Raising a lower bound a few operators at a time: one C–Cl σ bond and three lone pairs of allyl chloride with its C3–Cl bond stretched to 2.75 Å

Allyl chloride (C₃H₅Cl, SMILES C=CCCl, with its heavy atoms numbered from the left), with its C3–Cl bond stretched from 1.80 to 2.75 Å. We keep 8 electrons in 5 atom-centred combinations of RHF/6-31G* orbitals, and freeze the other 32. They are 1 = s(Cl), 2 = p(C3→Cl), 3 = p(Cl→C3), 4 = p(Cl), 5 = p′(Cl).

Let a_p and b_p remove an up and a down electron from orbital p, and E_pq = a_p†a_q + b_p†b_q. Then H = Σ h_pq E_pq + ½ Σ (pq|rs) (E_pq E_rs − δ_qr E_ps) is defined by these rounded integrals, with h_pq = h_qp and (pq|rs) = (qp|rs) = (rs|pq). Any others are set to zero. That can drop small repulsion integrals, apart from their mean field, which we add to h. With that and the rounding, this H is only a model of the active space. Energies are in millihartree.
h11 = −4176, h22 = −1712, h33 = −3464, h44 = −3483, h55 = −3484, h12 = −34, h13 = −135, h23 = −83, h25 = −1
(11|11) = 582, (11|22) = 197, (11|33) = 502, (11|44) = 519, (11|55) = 519, (22|22) = 586, (22|33) = 241, (22|44) = 201, (22|55) = 201, (33|33) = 514, (33|44) = 454, (33|55) = 454, (44|44) = 515, (44|55) = 459, (55|55) = 516
(13|13) = 99, (14|14) = 111, (15|15) = 111, (23|23) = 5, (34|34) = 30, (35|35) = 30, (45|45) = 28
(11|12) = 3, (11|13) = −23, (11|23) = −6, (22|12) = −10, (22|13) = 37, (22|23) = −12, (33|12) = 2, (33|13) = 36, (33|23) = 2, (44|13) = 10, (44|23) = −2, (55|13) = 10, (55|23) = −2
(12|13) = −5, (13|23) = 7, (14|34) = 12, (15|35) = 12

E₀ is the lowest energy of this finite-basis H for 8 electrons with total spin 0. ⟨H⟩ is linear in the moments γ_pq = ⟨E_pq⟩ and Γ(pq|rs) = ⟨E_pq E_rs⟩ − δ_qr γ_ps, the spin-free one- and two-electron reduced density matrices (RDMs). As H is real, we can take the state to be real, with γ_pq = γ_qp and Γ(pq|rs) = Γ(rs|pq) = Γ(qp|sr). Minimizing ⟨H⟩ over all values of the moments that meet a chosen set of necessary conditions is a semidefinite program, and gives a lower bound (the variational 2-RDM method, or bootstrap).

Our operators are the excitations E_pq, the triplet excitations M_pq = √6 b_p†a_q, the singlet pairs S_pq = b_q a_p + b_p a_q, the triplet pairs T_pq = √6 a_q a_p, the hole pairs S† and T†, and c_p = √2 a_p and c†. The square roots only clear fractions. Averaging a state over all directions of its spin leaves γ and Γ unchanged, so we always do so, for trial states too. Then γ and Γ determine the averages of our operators' products. Normal ordering gives
⟨E_pq†E_rs⟩ = δ_pr γ_qs + Γ(qp|rs)
⟨M_pq†M_rs⟩ = 3δ_pr γ_qs − Γ(qp|rs) − 2Γ(qs|rp)
⟨S_pq†S_rs⟩ = Γ(pr|qs) + Γ(ps|qr)
⟨T_pq†T_rs⟩ = Γ(pr|qs) − Γ(ps|qr)
⟨c_p†c_q⟩ = γ_pq
For holes, replace γ_pq by 2δ_pq − γ_pq, and add 2δ_pq w_rs + 2δ_rs w_pq − δ_ps w_rq − δ_rq w_ps to each Γ(pq|rs), where w = δ − γ.

The N-representability conditions that we impose are:
- Sum rules, two for the number of electrons and one for the total spin: R = Σ γ_pp − 8, R_pq = Σ_r Γ(pq|rr) − 7γ_pq and V_pq = Σ_r Γ(pr|rq) + 2γ_pq are zero.
- Box bounds: 0 ≤ γ_pp ≤ 2, 0 ≤ Γ(pp|qq) ≤ 4, and any other γ is within ±1 and Γ within ±2.
- ⟨A†A⟩ ≥ 0 for each single operator A above.
- The square O†O has ⟨O†O⟩ ≥ 0 for every real combination O of the operators in a chosen basis, so that their moment matrix ⟨A†B⟩ is positive semidefinite. It has a block for each type of operator, and the constant 1 counts as type E. Complete blocks give the P (S, T), Q (S†, T†) and G (E, M) conditions. With only two holes, Q alone would already be exact.

This H is small enough to diagonalize, so we do that first. To make a trial state, we take the main kets of the exact lowest state, and optimize and round their amplitudes. This trial state, which we don't normalize, gives an upper bound. In its kets, pq creates the singlet pair a_p†b_q† + a_q†b_p†, and pp creates a_p†b_p†.
ψ = 100|11 33 44 55⟩ + 74|11 23 44 55⟩ + 20|11 22 44 55⟩ − 2|12 33 44 55⟩ − 2|13 22 44 55⟩ − |22 33 44 55⟩
Its energy is U ≈ −16417.505. The orbitals hold 2.00, 0.55, 1.45, 2.00 and 2.00 electrons. By the gap we mean U minus the lower bound, and by a gain or loss a rise or fall of the lower bound. We also solve with complete blocks beforehand, and use that bound and E₀ to judge our progress and decide when to stop.

We start with an empty basis. The bound is then −18096.

At each step we look for single operators or small groups that would rule out the current minimizer, and shortlist them, mainly by cheap estimates that use ψ. We try each candidate by solving again, and keep the one that raises the bound most per operator. Those that we show or work through are picked afterwards: the winner, and a sample that favours large gains and violations. Choices are made before rounding, and ties or very near ties are broken arbitrarily. Gains, losses and computed bounds follow from the rounded gaps, so a very small gain or loss shows as zero. Moments, matrix entries, weights and other diagnostics are each rounded from unrounded values, so they can disagree in the last digits, or show as zero when small. Numbers are computed in floating point unless they are called proved. Proved bounds are rounded outwards, and the windows between them come from the printed numbers. By the minimizer we mean the optimal moments, taken near their analytic centre if they aren't unique.

The dual solution is a certificate: it writes ⟨H⟩ as the bound plus nonnegative terms, such as weighted squares. A term's slack is its value in ψ, so the slacks add up to the gap and show where the bound, or ψ, falls short. In a tight certificate, an operator's square can therefore have a large weight only if the operator nearly annihilates ψ. A certificate's split into squares isn't unique, so squares that we quote in different places can come from different splits.

Step 1. The gap is 1678. We try 22 candidates, and show 9.
(a) The minimizer has Γ(15|15) = −2 (0.00 in ψ; coefficient 111 in ⟨H⟩, counting every term with this moment), γ11 = 2, γ55 = 2, Γ(11|11) = 2 and Γ(55|55) = 2. For O = S11† + S55†,
⟨O†O⟩ = [4 − 4γ11 + 2Γ(11|11)] + [4 − 4γ55 + 2Γ(55|55)] + 4Γ(15|15) = 0.00 + 0.00 − 8.00 = −8.00, against less than 0.01 in ψ.
Adding S11† and S55† would constrain Γ(15|15), whose box-bound term has slack 222. They gain 222.
(b) The minimizer has Γ(11|13) = 2 (0.01 in ψ; coefficient −46 in ⟨H⟩), Γ(11|33) = 4 and Γ(13|31) = −2. For O = M11 + M31,
⟨O†O⟩ = [3γ11 − 3Γ(11|11)] + [3γ11 − 2Γ(11|33) − Γ(13|31)] − 6Γ(11|13) = 0.00 + 0.00 − 12.00 = −12.00, against 1.6 in ψ.
Adding M11 and M31 would constrain Γ(11|13), whose box-bound term has slack 230. They gain 231.
(c) The minimizer has Γ(15|51) = −2. For O = E15 + E51,
⟨O†O⟩ = [γ55 + Γ(15|51)] + [γ11 + Γ(15|51)] + 2Γ(15|15) = 0.00 + 0.00 − 4.00 = −4.00, against less than 0.01 in ψ.
Adding E15 and E51 would constrain Γ(15|15), whose box-bound term has slack 222. They gain 222.
Gains from other candidates: E13 and E31 → 198; E15, E35 and E51 → 283; M14, M34 and M43 → 133; M14 and M41 → 222; M15, M35 and M53 → 133; S11† and S13† → 186.
We keep M11 and M31.

Step 2. The gap is 1447. We try 22 candidates, and show 9.
(a) The minimizer has Γ(14|14) = −2 (0.00 in ψ; coefficient 111 in ⟨H⟩), γ11 = 2, γ44 = 2, Γ(11|44) = 4 and Γ(14|41) = −2. For O = M14 − M41,
⟨O†O⟩ = [3γ44 − 2Γ(11|44) − Γ(14|41)] + [3γ11 − 2Γ(11|44) − Γ(14|41)] + 6Γ(14|14) = 0.00 + 0.00 − 12.00 = −12.00, against less than 0.1 in ψ.
Adding M14 and M41 would constrain Γ(14|14), whose box-bound term has slack 222. They gain 222, though neither helps alone.
(b) The minimizer has Γ(14|14) = −2 (0.00 in ψ; coefficient 111 in ⟨H⟩) and Γ(15|15) = −2 (0.00 in ψ; coefficient 111 in ⟨H⟩). For A = S11†, B = S33†, C = S44† and D = S55†,
⟨A†A⟩ = 4 − 4γ11 + 2Γ(11|11) = 0
⟨A†B⟩ = 2Γ(13|13) = −4, ⟨B†B⟩ = 4 − 4γ33 + 2Γ(33|33) = 0
⟨A†C⟩ = 2Γ(14|14) = −4, ⟨B†C⟩ = 2Γ(34|34) = −4, ⟨C†C⟩ = 4 − 4γ44 + 2Γ(44|44) = 0
⟨A†D⟩ = 2Γ(15|15) = −4, ⟨B†D⟩ = 2Γ(35|35) = −4, ⟨C†D⟩ = 2Γ(45|45) = −4, ⟨D†D⟩ = 4 − 4γ55 + 2Γ(55|55) = 0
So O = A + B + C + D has ⟨O†O⟩ = −48, against 0.1 in ψ.
Adding S11†, S33†, S44† and S55† would constrain Γ(14|14), Γ(15|15), Γ(13|13), Γ(34|34) and 2 more, whose box-bound terms have slack 222 + 222 + 198 + 60 + 116 = 818. They gain 818.
(c) The minimizer has γ12 = 1 (0.00 in ψ; coefficient −68 in ⟨H⟩), Γ(11|12) = −1 (0.00 in ψ; coefficient 6 in ⟨H⟩), γ22 = 0, Γ(11|11) = 2, Γ(11|22) = 0 and Γ(12|21) = 0. For O = M11 − M12,
⟨O†O⟩ = [3γ11 − 3Γ(11|11)] + [3γ22 − 2Γ(11|22) − Γ(12|21)] − 2[3γ12 − 3Γ(11|12)] = 0.00 + 0.00 − 12.00 = −12.00, against less than 0.1 in ψ.
Adding M12 would constrain γ12 and Γ(12|13), whose box-bound terms have slack 26 + 20 = 46. It gains 24. The new minimizer satisfies this square mainly by moving Γ(11|12) from −1 to 1.
Gains from other candidates: E15 and E51 → 222; M13 → 198; M23 → 42; M33 → 6; M44 → 0; M55 → 0.
We keep S11†, S33†, S44† and S55†.

Step 3. The gap is 629. We try 22 candidates, and show 10.
Terms with most slack, taking at most one from each block: 29(2 + Γ(13|22)) has 57; 28(2 − Γ(22|23)) has 52; 26(2 − Γ(12|22)) has 52.
(a) The minimizer has Γ(13|33) = −2 (0.01 in ψ; coefficient 72 in ⟨H⟩), γ33 = 2 (1.45 in ψ), γ11 = 2, γ13 = 0, Γ(11|33) = 4, Γ(13|31) = −2 and Γ(33|33) = 2. For O = S13† + S33†,
⟨O†O⟩ = [2 − γ11 − γ33 + Γ(11|33) + Γ(13|31)] + [4 − 4γ33 + 2Γ(33|33)] + 2[2Γ(13|33) − 2γ13] = 0.00 + 0.00 − 8.00 = −8.00, against 0.09 in ψ.
Adding S13† would constrain Γ(14|34), Γ(15|35) and Γ(13|33), whose box-bound terms have slack 48 + 48 + 5 = 101. It gains 149.
(b) The minimizer has Γ(12|23) = 2 (−0.02 in ψ; coefficient 0 in ⟨H⟩), γ22 = 0, Γ(13|22) = −2 and Γ(22|22) = 0. For O = M22 + M31,
⟨O†O⟩ = [3γ22 − 3Γ(22|22)] + [3γ11 − 2Γ(11|33) − Γ(13|31)] − 2[2Γ(12|23) + Γ(13|22)] = 0.00 + 0.00 − 4.00 = −4.00, against 3.3 in ψ.
Adding M22 would constrain Γ(13|22) and Γ(12|23), whose box-bound terms have slack 57 + 49 = 106. It gains 14.
(c) The minimizer has Γ(13|23) = −2 (0.00 in ψ; coefficient 14 in ⟨H⟩), Γ(22|33) = 0 and Γ(23|32) = 0. For O = M31 − 0.6 M23,
⟨O†O⟩ = [3γ11 − 2Γ(11|33) − Γ(13|31)] + 0.36[3γ33 − 2Γ(22|33) − Γ(23|32)] + 3.6Γ(13|23) = 0.00 + 2.16 − 7.20 = −5.04, against 2.7 in ψ.
Adding M23 would constrain Γ(13|23) and Γ(11|23), whose box-bound terms have slack 28 + 9 = 37. It gains 42.
Gains from other candidates: M12 → 24; M32 → 31; S12, S22 and S23 → 108; S22† → 9; S23† → 56; T12†, T13† and T23† → 118; T12† and T23† → 96.
We keep S13†, which puts a singlet pair into s(Cl) and p(Cl→C3). Since S13† puts an electron into the nearly full s(Cl), it nearly annihilates ψ, and its square averages to only 0.0007 there. The new certificate has S13† in the square of S13† + 0.53 S11† + 0.1 S33† + 0.09 S44† + …, with weight 70, and its cross terms with S13† supply 28 of the coefficient 72 of Γ(13|33) in ⟨H⟩.

Step 4. The gap is 480. We try 22 candidates.
The off-diagonal moments that lower the minimizer's energy most, relative to ψ, are Γ(13|22) = −2 (0.01 in ψ; coefficient 74 in ⟨H⟩), γ12 = 1 (0.00 in ψ; coefficient −68 in ⟨H⟩), γ13 = 0.19 (0.01 in ψ; coefficient −270 in ⟨H⟩) and Γ(22|23) = 2 (0.14 in ψ; coefficient −24 in ⟨H⟩).
As a check, we then solve for each operator not yet in block M, with these gains: M12 → 24; M13 → 0; M14 → 0; M15 → 0; M21 → 20; M22 → 13; M23 → 37; M24 → 0; M25 → 0; M32 → 30; M33 → 0; M34 → 0; M35 → 0; M41 → 0; M42 → 0; M43 → 0; M44 → 0; M45 → 0; M51 → 0; M52 → 0; M53 → 0; M54 → 0; M55 → 0.
And for each not yet in block S†: S12† → 52; S14† → 0; S15† → 0; S22† → 10; S23† → 69; S24† → 0; S25† → 0; S34† → 0; S35† → 0; S45† → 0.
The best of these is also the best of our candidates. We keep S23†, which puts a singlet pair into p(C3→Cl) and p(Cl→C3). The new certificate has S23† in the square of S13† + 0.64 S33† − 0.36 S11† + 0.04 S23†, with weight 172, and its cross terms with S23† supply all of the coefficient −10 of Γ(12|13) in ⟨H⟩.

Step 5. The gap is 411. We try 22 candidates, and show 10.
Slack in each block or other part of the certificate, leaving out any that rounds to zero: box bounds 389, single operators 2, M 11, S† 9.
Terms with most slack: 54(2 + Γ(13|22)) has 108; 26(2 − Γ(12|22)) has 52; 24(2 − Γ(12|23)) has 49.
(a) The minimizer has Γ(23|23) = −2 (0.19 in ψ; coefficient 5 in ⟨H⟩), γ22 = 1.00, γ33 = 1.04, Γ(22|22) = 0.00 and Γ(33|33) = 0.08. For O = S22† + S33†,
⟨O†O⟩ = [4 − 4γ22 + 2Γ(22|22)] + [4 − 4γ33 + 2Γ(33|33)] + 4Γ(23|23) = 0.00 + 0.00 − 8.00 = −8.00, against 2.7 in ψ.
Adding S22† would constrain γ23, Γ(22|23) and Γ(23|23), whose box-bound terms have slack 26 + 19 + 11 = 56. It gains 15.
(b) The minimizer has Γ(12|22) = 2 (0.01 in ψ; coefficient −20 in ⟨H⟩) and Γ(13|22) = −2 (0.01 in ψ; coefficient 74 in ⟨H⟩). For A = E22, B = E21 and C = E13,
⟨A†A⟩ = γ22 + Γ(22|22) = 1.00
⟨A†B⟩ = γ12 + Γ(12|22) = 3, ⟨B†B⟩ = γ11 + Γ(12|21) = 1.04
⟨A†C⟩ = Γ(13|22) = −2, ⟨B†C⟩ = Γ(12|13) = 0.01, ⟨C†C⟩ = γ33 + Γ(13|31) = 0.04
So O = A − 0.8B + 0.7C has ⟨O†O⟩ = −5.9, against 1.5 in ψ.
Adding E13, E21 and E22 would constrain Γ(13|22), Γ(12|22) and γ12, whose box-bound terms have slack 108 + 52 + 12 = 172. They gain 152.
Gains from other candidates: E13 and E22 → 96; E22 and E31 → 55; M12 → 12; M21 → 6; S12, S22 and S23 → 71; S12† → 40; T12 and T23 → 62; T12† and T23† → 100.
We keep E13, E21 and E22.

Step 6. The gap is 259.3. We try 31 candidates, and show 9.
(a) The minimizer has Γ(11|12) = −2 (0.00 in ψ; coefficient 6 in ⟨H⟩), γ12 = 0.62 (0.00 in ψ; coefficient −68 in ⟨H⟩), γ11 = 1.95, γ22 = 1.00, Γ(11|11) = 1.91, Γ(11|22) = 1.95 and Γ(12|21) = −0.91. For O = S11† + S12†,
⟨O†O⟩ = [4 − 4γ11 + 2Γ(11|11)] + [2 − γ11 − γ22 + Γ(11|22) + Γ(12|21)] + 2[2Γ(11|12) − 2γ12] = 0.02 + 0.09 − 10.48 = −10.37, against less than 0.1 in ψ.
Adding S12† would constrain Γ(12|23), Γ(13|23), γ23, Γ(11|12) and Γ(11|23), whose box-bound terms have slack 49 + 28 + 26 + 3 + 3 = 109. It gains 60.5.
(b) For O = M11 − M12,
⟨O†O⟩ = [3γ11 − 3Γ(11|11)] + [3γ22 − 2Γ(11|22) − Γ(12|21)] − 2[3γ12 − 3Γ(11|12)] = 0.12 + 0.01 − 15.72 = −15.59, against less than 0.1 in ψ.
Adding M12 would constrain Γ(11|12), whose box-bound term has slack 3. It gains 5.3.
(c) The minimizer has Γ(12|51) = −1.41 (0.00 in ψ; coefficient 0 in ⟨H⟩) and Γ(15|51) = −1.95. For O = E51 + 0.7 E21,
⟨O†O⟩ = [γ11 + Γ(15|51)] + 0.49[γ11 + Γ(12|21)] + 1.4Γ(12|51) = 0.00 + 0.51 − 1.97 = −1.46, against 0.71 in ψ.
Adding E51 gains 0.0.
Gains from other candidates: E23 → 55.3; E44 → 0.2; E52 → 0.0; M23 → 23.7; M32 → 4.6; T12† and T23† → 61.3.
We keep S12†, which puts a singlet pair into s(Cl) and p(C3→Cl). Since S12† puts an electron into the nearly full s(Cl), it nearly annihilates ψ, and its square averages to only 0.0007 there. The new certificate has S12† in the square of S12† − 0.29 S23† − 0.1 S13† + 0.09 S33† + …, with weight 41, and its cross terms with S12† supply all of the coefficient 14 of Γ(13|23) in ⟨H⟩.

Step 7. The gap is 198.8. We try 31 candidates, and show 11.
Terms with most slack: 18(2 − Γ(22|23)) has 34; 188(1 − γ23) has 32; 14(2 − Γ(12|33)) has 28.
(a) The minimizer has Γ(23|23) = −2 (0.19 in ψ; coefficient 5 in ⟨H⟩), γ22 = 1.00, γ33 = 1.08, Γ(22|22) = 0.00 and Γ(33|33) = 0.16. For O = S22† + S33†,
⟨O†O⟩ = [4 − 4γ22 + 2Γ(22|22)] + [4 − 4γ33 + 2Γ(33|33)] + 4Γ(23|23) = 0.00 + 0.00 − 8.00 = −8.00, against 2.7 in ψ.
Adding S22† would constrain Γ(22|23), γ23 and Γ(23|23), whose box-bound terms have slack 34 + 32 + 11 = 77. It gains 40.8.
(b) The minimizer has Γ(11|12) = 0.96 (0.00 in ψ; coefficient 6 in ⟨H⟩), γ11 = 1.92, Γ(11|11) = 1.84, Γ(11|22) = 1.92 and Γ(12|21) = −0.84. For O = M11 + 0.7 M21,
⟨O†O⟩ = [3γ11 − 3Γ(11|11)] + 0.49[3γ11 − 2Γ(11|22) − Γ(12|21)] − 4.2Γ(11|12) = 0.24 + 1.35 − 4.03 = −2.44, against 2.2 in ψ.
Adding M21 gains 39.8.
(c) The minimizer has Γ(22|23) = 2 (0.14 in ψ; coefficient −24 in ⟨H⟩), γ23 = 1 and Γ(23|32) = 0.84. For O = E22 − 0.9 E23,
⟨O†O⟩ = [γ22 + Γ(22|22)] + 0.81[γ33 + Γ(23|32)] − 1.8[γ23 + Γ(22|23)] = 1.00 + 1.56 − 5.40 = −2.84, against 0.43 in ψ.
Adding E23 would constrain Γ(22|23) and γ23, whose box-bound terms have slack 34 + 32 = 66. It gains 44.6.
Gains from other candidates: E23 and E32 → 55.8; E33 → 20.1; E51 → 0.0; M22 → 13.9; M22 and M32 → 53.3; S22 and S23 → 39.1; S15† → 0.0; S35† → 0.0.
We keep E23, which moves an electron from p(Cl→C3) to p(C3→Cl). The operator E23 − 1.7 E22 takes an electron from the antibonding combination of p(Cl→C3) and p(C3→Cl), φ3 − 1.7φ2 (where φ_p is orbital p), which holds only 0.06 electrons. So its square averages to only 0.37 in ψ, against 2.0 for E23 alone. The new certificate has E23 in the square of E22 − 0.98 E23 − 0.74 E13 + 0.27 E21, with weight 11, and its cross terms with E23 supply −22 of the coefficient −24 of Γ(22|23) in ⟨H⟩.

Step 8. The gap is 154.2. We try 31 candidates, and show 13.
(a) The minimizer has γ12 = 0.85 (0.00 in ψ; coefficient −68 in ⟨H⟩). For A = T13† and B = T23†,
⟨A†A⟩ = 6 − 3γ11 − 3γ33 + Γ(11|33) − Γ(13|31) = 0
⟨A†B⟩ = −3γ12 + Γ(12|33) − Γ(13|32) = −1.20, ⟨B†B⟩ = 6 − 3γ22 − 3γ33 + Γ(22|33) − Γ(23|32) = 0
So O = A + B has ⟨O†O⟩ = −2.4, against 0 in ψ.
Adding T13† and T23† gains 22.2.
(b) The minimizer has Γ(23|23) = −2 (0.19 in ψ; coefficient 5 in ⟨H⟩), γ22 = 1.00, γ33 = 1.07, Γ(22|22) = 0.00 and Γ(33|33) = 0.14. For O = S22† + S33†,
⟨O†O⟩ = [4 − 4γ22 + 2Γ(22|22)] + [4 − 4γ33 + 2Γ(33|33)] + 4Γ(23|23) = 0.00 + 0.00 − 8.00 = −8.00, against 2.7 in ψ.
Adding S22† would constrain γ23 and Γ(23|23), whose box-bound terms have slack 27 + 11 = 38. It gains 50.7.
Gains from other candidates: the constant → 40.4; E12 → 0.6; E32 → 11.2; E32 and E33 → 100.8; E44 → 7.5; M21 → 40.6; M23 and M32 → 17.6; M32 → 4.7; M44 → 0.0; S22 and S33 → 9.9; T12† and T23† → 63.3.
We keep S22†, which puts a singlet pair into p(C3→Cl). The operator S22† + 1.7 S23† puts an electron into the bonding combination of p(C3→Cl) and p(Cl→C3), φ2 + 1.7φ3, which already holds 1.94 electrons. So its square averages to only 0.12 in ψ, against 1.9 for S22† alone. The new certificate has S22† in the square of S22† + 0.55 S23† + 0.13 S12† + 0.03 S33†, with weight 37, and its cross terms with S22† supply −81 of the coefficient −166 of γ23 in ⟨H⟩.

If a square averages to −v at the minimizer, forcing it up to zero should raise the bound by about kv²/2, where k is its stiffness. A new operator often gains more than that, since it allows other squares too. One extra solve gives the stiffness of every square: 1/k = gᵀ(∇²Φ)⁻¹g, where g is the gradient of that average with respect to the independent moments, and Φ = −μ Σ log det is the interior-point solver's barrier, summed over the blocks and scalar inequalities, at the central path's point with μ = gap/200. These estimates can be a poor guide, so we leave them out at steps where box bounds account for much of the gap, and out of a step's table, or its set of worked examples, if that has an estimate far above the gap.

Step 9. The gap is 103.5. We try 30 candidates, and show 10.
(a) The minimizer has Γ(12|31) = 0.03 (−0.83 in ψ; coefficient −10 in ⟨H⟩) and Γ(11|23) = 0.85 (1.66 in ψ; coefficient −12 in ⟨H⟩). For A = T12† and B = T13†,
⟨A†A⟩ = 6 − 3γ11 − 3γ22 + Γ(11|22) − Γ(12|21) = 0
⟨A†B⟩ = −3γ23 + Γ(11|23) − Γ(12|31) = −1.81, ⟨B†B⟩ = 6 − 3γ11 − 3γ33 + Γ(11|33) − Γ(13|31) = 0
So O = A + B has ⟨O†O⟩ = −3.6, against 0 in ψ.
Adding T12† and T13† would give the enlarged matrix the lowest eigenvalue −1.8, whose eigenvector's square has stiffness 1.4, which suggests a gain of 2.3. They gain 1.8.
(b) The minimizer has Γ(11|12) = 0.47 (0.00 in ψ; coefficient 6 in ⟨H⟩) and Γ(11|13) = 0.24 (0.01 in ψ; coefficient −46 in ⟨H⟩). For A = M11, B = M21 and C = M31,
⟨A†A⟩ = 3γ11 − 3Γ(11|11) = 0.22
⟨A†B⟩ = −3Γ(11|12) = −1.40, ⟨B†B⟩ = 3γ11 − 2Γ(11|22) − Γ(12|21) = 3.18
⟨A†C⟩ = −3Γ(11|13) = −0.72, ⟨B†C⟩ = −2Γ(11|23) − Γ(12|31) = −1.73, ⟨C†C⟩ = 3γ11 − 2Γ(11|33) − Γ(13|31) = 2.37
So O = A + 0.6B + 0.5C has ⟨O†O⟩ = −1.5, against 0.47 in ψ.
Adding M21 would give eigenvalue −0.92 and stiffness 35, so we expect 15. It gains 51.6.
(c) The minimizer has γ13 = 0.24 (0.01 in ψ; coefficient −270 in ⟨H⟩), Γ(13|22) = −0.17 (0.01 in ψ; coefficient 74 in ⟨H⟩), γ33 = 1.21 (1.45 in ψ), γ22 = 0.87, Γ(13|31) = −1.13 and Γ(22|22) = 0.00. For O = E13 + 0.7 E22 − 0.7,
⟨O†O⟩ = [γ33 + Γ(13|31)] + 0.49[γ22 + Γ(22|22)] + 0.49 + 1.4Γ(13|22) − 1.4γ13 − 0.98γ22 = 0.08 + 0.43 + 0.49 − 0.24 − 0.34 − 0.85 = −0.43, against 0.23 in ψ.
Adding the constant would give eigenvalue −0.25 and stiffness 2900, so we expect 91. It gains 40.4.
Gains from other candidates: E11 → 39.9; E12 → 25.0; E25 → 0.0; E33 → 22.1; M52 → 0.0; S22 and S23 → 36.0; T12† and T23† → 66.4.
We keep M21, which moves an electron from s(Cl) to p(C3→Cl) and flips its spin. The operator M21 + 1.7 M31 puts an electron into the bonding combination of p(C3→Cl) and p(Cl→C3), φ2 + 1.7φ3, which already holds 1.94 electrons. So its square averages to only 0.64 in ψ, against 4.3 for M21 alone. The new certificate has M21 in the square of M11 + 0.27 M31 + 0.13 M21, with weight 149, and its cross terms with M21 supply all of the coefficient −10 of Γ(12|31) in ⟨H⟩.

Step 10. The gap is 51.9. We try 31 candidates, and show 8.
Terms with most slack: the square of S33† + 0.41 S22† + 0.22 S23† − 0.19 S12† + … with weight 58 has 22; the square of E22 − 0.72 E23 − 0.33 E13 + 0.19 E21 with weight 48 has 13.
Off the diagonal, the energy is lowered most by γ13 = 0.14 (0.01 in ψ; coefficient −270 in ⟨H⟩), Γ(13|22) = −0.18 (0.01 in ψ; coefficient 74 in ⟨H⟩), Γ(14|43) = −0.39 (−0.01 in ψ; coefficient 24 in ⟨H⟩) and Γ(15|53) = −0.39 (−0.01 in ψ; coefficient 24 in ⟨H⟩).
add | lowest eigenvector of the enlarged matrix | eigenvalue −v | eigenvector's square in ψ | k | kv²/2 | gain
1 | 0.7 E13 + 0.6 E22 − 0.08 E23 − 0.4 + … | −0.18 | 0.094 | 830 | 13 | 18.4
E11 | 0.8 E22 + 0.4 E13 − 0.3 E23 − 0.3 E11 + … | −0.31 | 0.21 | 210 | 10 | 24.6
E25 | 0.7 E22 − 0.6 E25 − 0.3 E23 + 0.04 E13 + … | −1.4 | 0.62 | 0.21 | 0.2 | 0.0
M23 | 0.8 M11 + 0.5 M23 + 0.1 M31 − 0.04 M21 | −0.51 | 0.82 | 27 | 3.5 | 8.8
M32 | 0.7 M32 + 0.7 M11 + 0.2 M31 + 0.07 M21 | −0.93 | 0.066 | 37 | 16 | 13.0
M51 | 0.9 M51 + 0.5 M21 + 0.2 M31 + 0.08 M11 | −0.95 | 0.44 | 0.059 | <0.1 | 0.0
M52 | 0.7 M52 − 0.7 M11 − 0.1 M31 − 0.03 M21 | −1.2 | <0.01 | 0.049 | <0.1 | 0.0
T12†, T13† | 0.7 T12† + 0.7 T13† | −1.8 | 0 | 9.2 | 15 | 10.3
We keep E11, which counts the electrons in s(Cl).

Step 11. The gap is 27.29. We try 31 candidates, and show 10.
Slack by part: box bounds 2.0, E 13.7, M 1.0, S† 10.6.
Terms with most slack: the square of E22 + 0.57 E13 − 0.41 E23 − 0.15 E11 + … with weight 116 has 12; the square of S33† + 0.31 S22† + 0.3 S23† + 0.25 S11† + … with weight 72 has 11.
(a) The minimizer has γ25 = 1 (0.00 in ψ; coefficient −2 in ⟨H⟩), γ22 = 0.68 and γ55 = 2. For O = c5† + 0.5 c2†,
⟨O†O⟩ = [2 − γ55] + 0.25[2 − γ22] − γ25 = 0.00 + 0.33 − 1.00 = −0.67, against 0.36 in ψ.
Adding c2† and c5† would give eigenvalue −0.54 and stiffness 10, so we expect 1.5. They gain 1.99.
(b) The minimizer has Γ(22|25) = 1.11 (0.00 in ψ; coefficient 0 in ⟨H⟩), Γ(22|22) = 0.00 and Γ(25|52) = −0.68. For O = E22 − 0.9 E25,
⟨O†O⟩ = [γ22 + Γ(22|22)] + 0.81[γ55 + Γ(25|52)] − 1.8[γ25 + Γ(22|25)] = 0.68 + 1.07 − 3.80 = −2.05, against 1.8 in ψ.
Adding E25 would give eigenvalue −1.4 and stiffness 0.15, so we expect 0.15. It gains 0.00. The new minimizer satisfies this square mainly by moving Γ(22|25) from 1.11 to −0.26.
(c) The minimizer has Γ(11|23) = 1.888 (1.66 in ψ; coefficient −12 in ⟨H⟩), Γ(23|23) = 0.01 (0.19 in ψ; coefficient 5 in ⟨H⟩), γ11 = 2.00, γ33 = 1.32, Γ(11|11) = 1.99 and Γ(23|32) = 0.68. For O = E32 − 0.8 E11 + 0.7 E23,
⟨O†O⟩ = [γ22 + Γ(23|32)] + 0.64[γ11 + Γ(11|11)] + 0.49[γ33 + Γ(23|32)] − 2.72Γ(11|23) + 1.4Γ(23|23) = 1.36 + 2.55 + 0.98 − 5.14 + 0.01 = −0.24, against 0.32 in ψ.
Adding E32 would give eigenvalue −0.14 and stiffness 34, so we expect 0.33. It gains 4.09.
Gains from other candidates: E52 → 0.28; M22 and M52 → 0.02; M51 → 0.00; S23 and S33 → 11.03; S25† → 0.00; T12† and T23† → 1.71; c2†, c3† and c5† → 1.99.
We keep S23 and S33. The operator S33 − 1.7 S23 takes an electron from the antibonding combination of p(Cl→C3) and p(C3→Cl), φ3 − 1.7φ2, which holds only 0.06 electrons. So its square averages to only 0.13 in ψ, against 1.9 for S33 alone. The new certificate has S33 in the square of S23 − 0.78 S33, with weight 33.

Step 12. The gap is 16.26. We try 39 candidates, and show 13.
Slack by part: box bounds 2.0, E 12.0, M 0.7, S 0.2, S† 1.4.
(a) The minimizer has Γ(11|23) = 0.90 (1.66 in ψ; coefficient −12 in ⟨H⟩). For A = E22, B = E11, C = E33 and D = E23,
⟨A†A⟩ = γ22 + Γ(22|22) = 0.60
⟨A†B⟩ = Γ(11|22) = 1.13, ⟨B†B⟩ = γ11 + Γ(11|11) = 3.94
⟨A†C⟩ = Γ(22|33) = 0.58, ⟨B†C⟩ = Γ(11|33) = 2.85, ⟨C†C⟩ = γ33 + Γ(33|33) = 2.35
⟨A†D⟩ = γ23 + Γ(22|23) = 0.94, ⟨B†D⟩ = Γ(11|23) = 0.90, ⟨C†D⟩ = Γ(23|33) = 0.71, ⟨D†D⟩ = γ33 + Γ(23|32) = 1.96
So O = A − 0.6B + 0.5C − 0.4D has ⟨O†O⟩ = −0.17, against 0.14 in ψ.
Adding E33 would give eigenvalue −0.11 and stiffness 580, so we expect 3.5. It gains 6.87.
(b) The minimizer has Γ(12|23) = 0.22 (−0.02 in ψ; coefficient 0 in ⟨H⟩) and γ13 = 0.07 (0.01 in ψ; coefficient −270 in ⟨H⟩). For A = T12† and B = T23†,
⟨A†A⟩ = 6 − 3γ11 − 3γ22 + Γ(11|22) − Γ(12|21) = 0
⟨A†B⟩ = 3γ13 + Γ(12|23) − Γ(13|22) = 0.45, ⟨B†B⟩ = 6 − 3γ22 − 3γ33 + Γ(22|33) − Γ(23|32) = 0
So O = A − B has ⟨O†O⟩ = −0.90, against 0 in ψ.
Adding T12† and T23† would give eigenvalue −0.45 and stiffness 76, so we expect 7.7. They gain 7.41.
Gains from other candidates: the constant → 4.01; E12 → 4.36; E25 → 0.00; E44 → 1.91; M32 → 4.46; M44 → 0.00; M52 → 0.00; S12 → 1.07; S12 and S22 → 3.24; S35 → 0.00; c2† and c5† → 1.96.
We keep E33, which counts the electrons in p(Cl→C3). The sum E22 + E33 counts the electrons in p(C3→Cl) and p(Cl→C3) together, and that number fluctuates much less than its parts: its variance is 0.0009 in ψ, against 0.28 for E33 alone. The new certificate has E33 in the square of E13 + 0.43 E22 − 0.3 E11 + 0.24 E33 + 0.016 E21 + …, with weight 170, and its cross terms with E33 supply 1.3 of the coefficient 4 of Γ(12|33) in ⟨H⟩.

Step 13. The gap is 9.39. We try 37 candidates, and show 7.
Off the diagonal, the energy is lowered most by Γ(14|43) = −0.10 (−0.01 in ψ; coefficient 24 in ⟨H⟩), Γ(15|53) = −0.10 (−0.01 in ψ; coefficient 24 in ⟨H⟩) and Γ(22|23) = 0.22 (0.14 in ψ; coefficient −24 in ⟨H⟩).
add | eigenvector | −v | in ψ | k | kv²/2 | gain
E25 | 0.7 E22 − 0.6 E25 − 0.3 E23 + 0.2 E33 + … | −1.4 | 0.78 | 0.084 | 0.08 | 0.00
E32 | 0.7 E33 − 0.6 E32 − 0.3 E22 − 0.2 E13 + … | −0.075 | 0.0080 | 2300 | 6.5 | 2.87
E53 | 0.8 E53 + 0.6 E23 − 0.3 E22 − 0.1 E11 + … | −1.0 | 0.25 | 0.069 | 0.03 | 0.00
M22, M52 | 0.8 M52 + 0.5 M22 − 0.3 M11 + … | −2.8 | 0.46 | 0.012 | 0.05 | 0.14
S22 | 0.7 S22 − 0.6 S23 + 0.3 S33 | −0.20 | 0.006 | 290 | 5.8 | 4.37
T12†, T13† | 0.7 T12† + 0.7 T13† | −0.19 | 0 | 41 | 0.74 | 0.66
c2†, c5† | 0.9 c5† + 0.5 c2† | −0.50 | 0.33 | 49 | 6.1 | 1.27
We keep S22, which takes a singlet pair from p(C3→Cl). To see why S22 and S23 go together, note that S22|11 22 44 55⟩ = S23|11 23 44 55⟩. These kets have amplitudes 20 and 74 in ψ, so they cancel in S22 − 0.27 S23. Its square averages to 0.0022 in ψ, against 0.077 for S22 alone. The new certificate has S22 in the square of S22 − 0.51 S23 + 0.2 S33, with weight 68.

In tables, O combines the new operators, and perhaps some already in the basis, so that its square has a negative average at the minimizer.

Step 14. The gap is 5.02. We try 37 candidates, and show 8.
Slack by part: box bounds 2.0, E 1.4, M 0.4, S 0.3, S† 0.9.
add | O | ⟨O†O⟩ | in ψ | gain
1 | E13 + 0.3 E33 + 0.16 E23 − 0.6 | −0.0073 | 0.0044 | 1.75
E12 | E12 − E13 | −0.22 | 0.002 | 2.22
E32 | E33 − 0.8 E32 − 0.4 E11 | −0.054 | 0.015 | 2.39
E44 | E44 − 0.6 E11 − 0.4 E33 − 0.24 E23 | −0.037 | 0.022 | 0.00
M22, M52 | M52 + 0.8 M22 | −4.3 | 1.0 | 0.21
S12 | S22 + 0.3 S12 − 0.3 S23 | −0.059 | 0.073 | 0.94
S25 | S22 − 0.9 S25 | −3.4 | 0.52 | 0.00
T12†, T23† | T12† − T23† | −0.46 | 0 | 1.92
We keep E32, which moves an electron from p(C3→Cl) to p(Cl→C3). The operator E32 − 0.6 E33 takes an electron from the antibonding combination of p(C3→Cl) and p(Cl→C3), φ2 − 0.6φ3, which holds only 0.06 electrons. So its square averages to only 0.094 in ψ, against 1.1 for E32 alone. The new certificate has E32 in the square of E32 + 0.99 E13 − 0.89 E33 + 0.5 E22 + …, with weight 45, and its cross terms with E32 supply −81 of the coefficient −166 of γ23 in ⟨H⟩.

Step 15. The gap is 2.626. We try 36 candidates, and show 8.
Terms with most slack: 2.0(1 − γ25) has 2.0.
Off the diagonal, the energy is lowered most by γ25 = 1 (0.00 in ψ; coefficient −2 in ⟨H⟩), γ13 = 0.0133 (0.0103 in ψ; coefficient −270 in ⟨H⟩), Γ(14|43) = −0.031 (−0.010 in ψ; coefficient 24 in ⟨H⟩) and Γ(15|53) = −0.031 (−0.010 in ψ; coefficient 24 in ⟨H⟩).
add | O | ⟨O†O⟩ | in ψ | gain
E25 | E22 − 0.8 E25 | −1.9 | 1.5 | 0.000
E52 | E52 − 0.8 E22 | −1.4 | 0.38 | 0.849
M22, M52 | M52 + 0.8 M22 | −4.3 | 1.0 | 0.009
M52 | M11 − M52 | −2.4 | <0.01 | 0.000
S25 | S22 − 0.9 S25 | −3.5 | 0.52 | 0.000
S15† | S12† + S15† | −1.6 | <0.01 | 0.000
T23, T35 | T23 + 0.5 T35 | −1.9 | 1.1 | 0.182
c2†, c5† | c5† + 0.5 c2† | −0.64 | 0.36 | 1.982
We keep c2† and c5†.

With 23 operators added, the bound is −16418.149 and the gap is 0.644. We stop here to keep the program small.

To judge what completing one block would gain, we can add up kv²/2 over the negative eigenvectors that it would have at the last minimizer:
block | lowest eigenvalue | Σ kv²/2 | gain
E | −0.018 | <0.001 | 0.558
M | −0.075 | <0.001 | 0.570
S | −0.0077 | <0.001 | 0.067
S† | −0.017 | <0.001 | 0.517
T | 0.0050 | 0 | 0.000
T† | −0.046 | 0.20 | 0.297
Completing every block, which gives all of P, Q and G, would leave a gap of 0.074. Adding the T1 and T2 conditions as well, ⟨O†O + OO†⟩ ≥ 0 for every cubic O, would leave 0.074.

To see which of the first 14 choices still matter, we take each out of the final basis in turn:
operators | gain when added | loss if removed now
M11, M31 | 231 | 18.32
S11†, S33†, S44†, S55† | 818 | 1009
S13† | 149 | 159.3
S23† | 69 | 48.1
E13, E21, E22 | 152 | 179.1
S12† | 60.5 | 35.9
E23 | 44.6 | 1.392
S22† | 50.7 | 4.29
M21 | 51.6 | 17.98
E11 | 24.6 | 6.60
S23, S33 | 11.03 | 6.19
E33 | 6.87 | 10.11
S22 | 4.37 | 4.42
E32 | 2.39 | 2.41

For a proof in whole numbers, we take the conditions that we chose, and leave out operators or split blocks wherever that loses little. We then search for whole numbers near their sum-of-squares certificate for 100⟨H⟩, by lattice reduction and simulated annealing, having found nothing good enough for 20⟨H⟩ or 40⟨H⟩. Each Gram matrix Z below is given by its lower triangle. It is positive semidefinite, since in Gaussian elimination every pivot is positive, and so Σ Z_AB ⟨A†B⟩ ≥ 0.

E13: 21443
E33: −252 4460
E32: 4558 −3980 4436
E22: 3891 −1565 2177 1243
E11: −3126 −1455 644 −67 959
E23: 476 786 −598 −187 −333 152
E21: −194 −24 −18 −26 37 −9 2
Pivots: 21443, 4457, 8.1, 2.8, 0.04, 0.09, 0.07

M11: 13657
M31: 2226 365
M21: 1287 211 122
Pivots: 13657, 2.2, 0.02

S22: 5341
S23: −2305 1008
S33: 680 −304 95
Pivots: 5341, 13, 0.04

S11†: 33626
S13†: 2652 19481
S55†: 2775 600 10872
S44†: 2775 600 700 10847
S33†: 2475 826 750 750 9605
S23†: −153 224 0 0 2101 1621
S12†: 2062 −289 0 0 −1929 −1191 1147
S22†: 0 9 0 0 −256 810 −487 665
Pivots: 33626, 19272, 10635, 10590, 9351, 1144, 109, 0.11

c5†: 8055
c2†: 100 2
Pivots: 8055, 0.76

Single squares, with |O|² = O†O: 20076|S45†|² + 21252|S35†|² + 21252|S34†|² + 28531|S15†|² + 28553|S14†|² + 1770|T45†|² + 4891|T23†|² + 11380|T13†|²
Sum rules: −118385 R + 11100 R11 + 2000 R13 + 7831 R22 − 400 R23 + 11879 R33 + 12269 R44 + 12269 R55 − 9240 V11 + 2400 V13 + 8213 V22 − 10039 V33 − 8213 V44 − 8213 V55
Subtract the averages of all these from 100⟨H⟩. For example, these coefficients of 100⟨H⟩ split as follows:
γ23: −16600 = −8334 (E) − 11066 (S†) + 2800 (sum rules)
Γ(13|31): 9900 = 21443 (E) − 365 (M) − 11380 (single squares) + 19481 (S†) − 19279 (sum rules)
Γ(14|41): 11100 = 28553 (single squares) − 17453 (sum rules)
Γ(15|51): 11100 = 28531 (single squares) − 17453 (sum rules) + 22 (remainder)
Γ(45|54): 2800 = 18306 (single squares) − 16426 (sum rules) + 920 (remainder)
The remainder is −1617726 − 72γ11 − 9027γ44 − 994γ55 − 22Γ(11|44) + 22Γ(15|51) + Γ(22|22) − 484Γ(44|55) + 920Γ(45|54), which by the box bounds is at least −1641820.
So E₀ ≥ −1641820/100. The computed bound was −16418.149, so this shorter proof gives up 0.051.

With the trial state, we have proved −16418.200 ≤ E₀ ≤ −16417.505, a window of 0.695. Our earlier diagonalization gave E₀ ≈ −16417.580, so the lower bound is off by 0.620 and the upper by 0.075.